Weighted Anderson clusters for a spin-(½, ½, 1) Heisenberg strip with three sites and one pentagon per cell

Each cell n ∈ ℤ has spins aₙ, bₙ and cₙ of lengths ½, ½ and 1 (ħ = 1), and

H = Σₙ [aₙ·bₙ + aₙ·cₙ + cₙ·aₙ₊₁ + bₙ·bₙ₊₁].

Bound the ground-state energy per cell, e, by sharing each coupling among its copies in a finite cluster, equally and then optimally.

Gaps come from the printed, rounded bounds.

If the translates of K add up to H, then e is at least K's lowest level. All bounds are verified and rounded outwards. On the consecutive sites b₁, c₁, a₂, b₂, c₂ (written b₁…c₂), equal shares give

K = a₂·b₂ + a₂·c₂ + c₁·a₂ + b₁·b₂.

The sectors of K begin at −1.855 for total spin ½ (6 multiplets), −2.342 for 3/2 (7), −1.526 for 5/2 (4) and 1.5 for 7/2 (1). The lowest is a root of 8λ³ + 20λ² − 6λ − 21. So e ≥ −2.342.

On a₁…c₂, equal shares give

K = (1/2) (a₁·b₁ + a₂·b₂ + a₁·c₁ + a₂·c₂) + c₁·a₂ + b₁·b₂.

The sectors of K begin at −1.783 for total spin 0 (6 multiplets), −2.400 for 1 (13), −1.874 for 2 (11), −0.720 for 3 (5) and 1.5 for 4 (1). So e ≥ −2.400.

The lowest multiplet has ⟨a₁·b₁⟩ = −0.071 and ⟨a₂·b₂⟩ = −0.031; ⟨a₁·c₁⟩ = −0.96 and ⟨a₂·c₂⟩ = −0.49. To first order, moving part of a positive coupling to a copy with a higher mean raises the level. Optimizing and rounding gives

K = 0.4 a₁·b₁ + 0.6 a₂·b₂ + 0.1 a₁·c₁ + 0.9 a₂·c₂ + c₁·a₂ + b₁·b₂.

The sectors of K begin at −1.781 for total spin 0, −2.283 for 1, −2.226 for 2, −1.170 for 3 and 1.5 for 4. So e ≥ −2.283. This cluster's −2.279 in the table below uses the shares before rounding.

Matrix-product states of bond dimension χ give e ≤ −1.759 (χ = 2), −1.924 (χ = 4), −1.938 (χ = 8), −1.945 (χ = 16), −1.946 (χ = 32) and −1.947 (χ = 48). For 10 of the 19 clusters tried, picked by their results, the table has the lower bound with equal shares, that level's total spin, and the bound with optimized shares. A gap is the distance to −1.947 as a fraction of |e| ≈ 1.947.

cluster | spins | states | equal shares | total spin | gap | optimized | gap | time
b₁…c₂ | 5 | 72 | −2.342 | 3/2 | 20% | −2.342 | 20% | 0.01 s
a₁…c₂ | 6 | 144 | −2.400 | 1 | 23% | −2.279 | 17% | 0.05 s
b₁…b₃ | 7 | 288 | −2.214 | 3/2 | 14% | −2.092 | 7.4% | 0.06 s
a₁…b₃ | 8 | 576 | −2.266 | 1 | 16% | −2.079 | 6.8% | 0.05 s
b₁…c₃ | 8 | 864 | −2.074 | 5/2 | 6.5% | −2.045 | 5.0% | 0.1 s
c₁…a₄ | 8 | 864 | −2.350 | 3/2 | 21% | −2.259 | 16% | 0.1 s
a₁…c₃ | 9 | 1728 | −2.155 | 2 | 11% | −2.043 | 4.9% | 0.2 s
c₁…b₄ | 9 | 1728 | −2.155 | 2 | 11% | −2.043 | 4.9% | 0.3 s
c₁…c₄ | 10 | 5184 | −2.074 | 3 | 6.5% | −2.032 | 4.4% | 0.5 s
b₁…c₄ | 11 | 10368 | −2.069 | 5/2 | 6.3% | −2.021 | 3.8% | 0.8 s

So −2.021 ≤ e ≤ −1.947. The lower bound comes from the row b₁…c₄, whose shares are listed below. Optimized, b₁…c₃ already beats the −2.069 of eleven spins with equal shares. The cluster c₁…a₄, which cuts a₁·c₁, b₁·b₂ on the left and a₄·b₄, a₄·c₄, b₃·b₄ on the right, leaves an optimized gap of 0.312, which is 3.2 times the 0.098 of b₁…c₃, which cuts a₁·b₁, a₁·c₁, b₀·b₁ on the left and c₃·a₄, b₃·b₄ on the right. On c₁…b₄ optimizing gains 0.112. With the rest kept equal, reweighting aₙ·bₙ alone recovers 28% of the unrounded gain; aₙ·cₙ alone, 1%; cₙ·aₙ₊₁ alone, 22%; bₙ·bₙ₊₁ alone, 0.2% (separate gains need not add up).

On b₁…c₄, the rounded shares below, listed from left to right, prove e ≥ −2.021. At the optimum, some state of the lowest level gives all copies of a term one mean. The means are uncertified.

term | copies' means at equal shares | new shares | common mean at the optimum | trial state
aₙ·bₙ | −0.17, −0.05, −0.15 | 0.31, 0.5, 0.19 | −0.116 | −0.106
aₙ·cₙ | −0.68, −0.71, −0.77 | 0.3, 0.5, 0.2 | −0.715 | −0.710
cₙ·aₙ₊₁ | −0.76, −0.73, −0.66 | 0.23, 0.51, 0.26 | −0.714 | −0.710
bₙ·bₙ₊₁ | −0.63, −0.25, −0.65 | 0.31, 0.5, 0.19 | −0.476 | −0.422

Periodic rings have the uncertified energies per cell −1.8259 for 3 cells (above [−2.021, −1.947]) and −1.9915 for 4 (inside).

With coupling J on bₙ·bₙ₊₁, the cluster a₁…c₂ has these rounded best shares. The upper bounds use χ ≤ 16.

J | equal-share bound | shares of aₙ·bₙ | aₙ·cₙ | e ≥ | e ≤
0.25 | −1.851 | 0.3, 0.7 | 0.2, 0.8 | −1.768 | −1.662
0.5 | −2.033 | 0.35, 0.65 | 0.1, 0.9 | −1.925 | −1.741
1.5 | −2.770 | 0.4, 0.6 | 0.05, 0.95 | −2.649 | −2.158
2 | −3.142 | 0.4, 0.6 | 0.02, 0.98 | −3.024 | −2.374